Lehmann's and Ritz's bounds from two functions for a quartic potential in three dimensions

A particle in three dimensions has H = −∇² + V with V = r⁴/10 (ħ²/2m = 1). E₀ < E₁ < … are its levels with angular momentum ℓ = 1. Enclose E₀ and E₁ with 2 × 2 matrices.

Bounds, including those on roots, are rounded outwards (lower ones down, upper ones up). Percentage gaps come from the rounded numbers as printed.

Writing ψ = rYf(r), with Y a spherical harmonic, makes f a radial function in 5 dimensions, with ∇²f = f″ + 4f′/r and weight r⁴.

The harmonic potential V₀ = r² has levels eₙ = 4n + 5. Since
  V − V₀ + 5/2 = r⁴/10 − r² + 5/2 = (1/10)(r² − 5)² ≥ 0
min–max gives E₂ ≥ 13 − 5/2 = 21/2.

Put K = H − 21/2, and take χ₁ = φ = e^(−r²/2) and χ₂ = r²φ. Then Kχ₁ = (r⁴/10 − r² − 11/2)φ and Kχ₂ = (r⁶/10 − r⁴ − 3r²/2 − 10)φ. Averaging over the normalized φ², ⟨rⁿ⁺²⟩/⟨rⁿ⟩ = (n + 5)/2, so ⟨r²⟩ = 5/2, ⟨r⁴⟩ = 35/4, ⟨r⁶⟩ = 315/8, ⟨r⁸⟩ = 3465/16, ⟨r¹⁰⟩ = 45045/32 and ⟨r¹²⟩ = 675675/64. Then
  A₁₁ = (χ₁, Kχ₁) = ⟨r⁴/10 − r² − 11/2⟩ = 7/8 − 5/2 − 11/2 = −57/8
  A₁₂ = (χ₁, Kχ₂) = ⟨r⁶/10 − r⁴ − 3r²/2 − 10⟩ = 63/16 − 35/4 − 15/4 − 10 = −297/16
  A₂₂ = (χ₂, Kχ₂) = ⟨r⁸/10 − r⁶ − 3r⁴/2 − 10r²⟩ = 693/32 − 315/8 − 105/8 − 25 = −1787/32
  B₁₁ = (Kχ₁, Kχ₁) = ⟨r⁸/100 − r⁶/5 − r⁴/10 + 11r² + 121/4⟩ = 693/320 − 63/8 − 7/8 + 55/2 + 121/4 = 16373/320
  B₁₂ = (Kχ₁, Kχ₂) = ⟨r¹⁰/100 − r⁸/5 + 3r⁶/10 + 6r⁴ + 73r²/4 + 55⟩ = 9009/640 − 693/16 + 189/16 + 105/2 + 365/8 + 55 = 86849/640
  B₂₂ = (Kχ₂, Kχ₂) = ⟨r¹²/100 − r¹⁰/5 + 7r⁸/10 + r⁶ + 89r⁴/4 + 30r² + 100⟩ = 27027/256 − 9009/32 + 4851/32 + 315/8 + 3115/16 + 75 + 100 = 98483/256
and the overlaps are S = [[1, 5/2], [5/2, 35/4]]. A is negative definite, with determinant 6825/128.

Write E = 21/2 − s. Ritz's det(A + sS) = 0 is 320s² − 3248s + 6825 = 0, with roots of at least 7.1791 and 2.9708. Lehmann's det(B + sA) = 0 is 1560000s² − 16394000s + 37111571 = 0, with roots of at most 7.2091 and 3.3. The latter is Ritz's method for 1/K on the vectors Kχ, and gives lower bounds on E₀ and E₁, since K has no third negative level.

So 3.2909 ≤ E₀ ≤ 3.3209 and 7.2000 ≤ E₁ ≤ 7.5292, gaps of 0.72% and 7.9% of the numerical spacing. The uncertified numerical values are 3.29945 and 7.44170.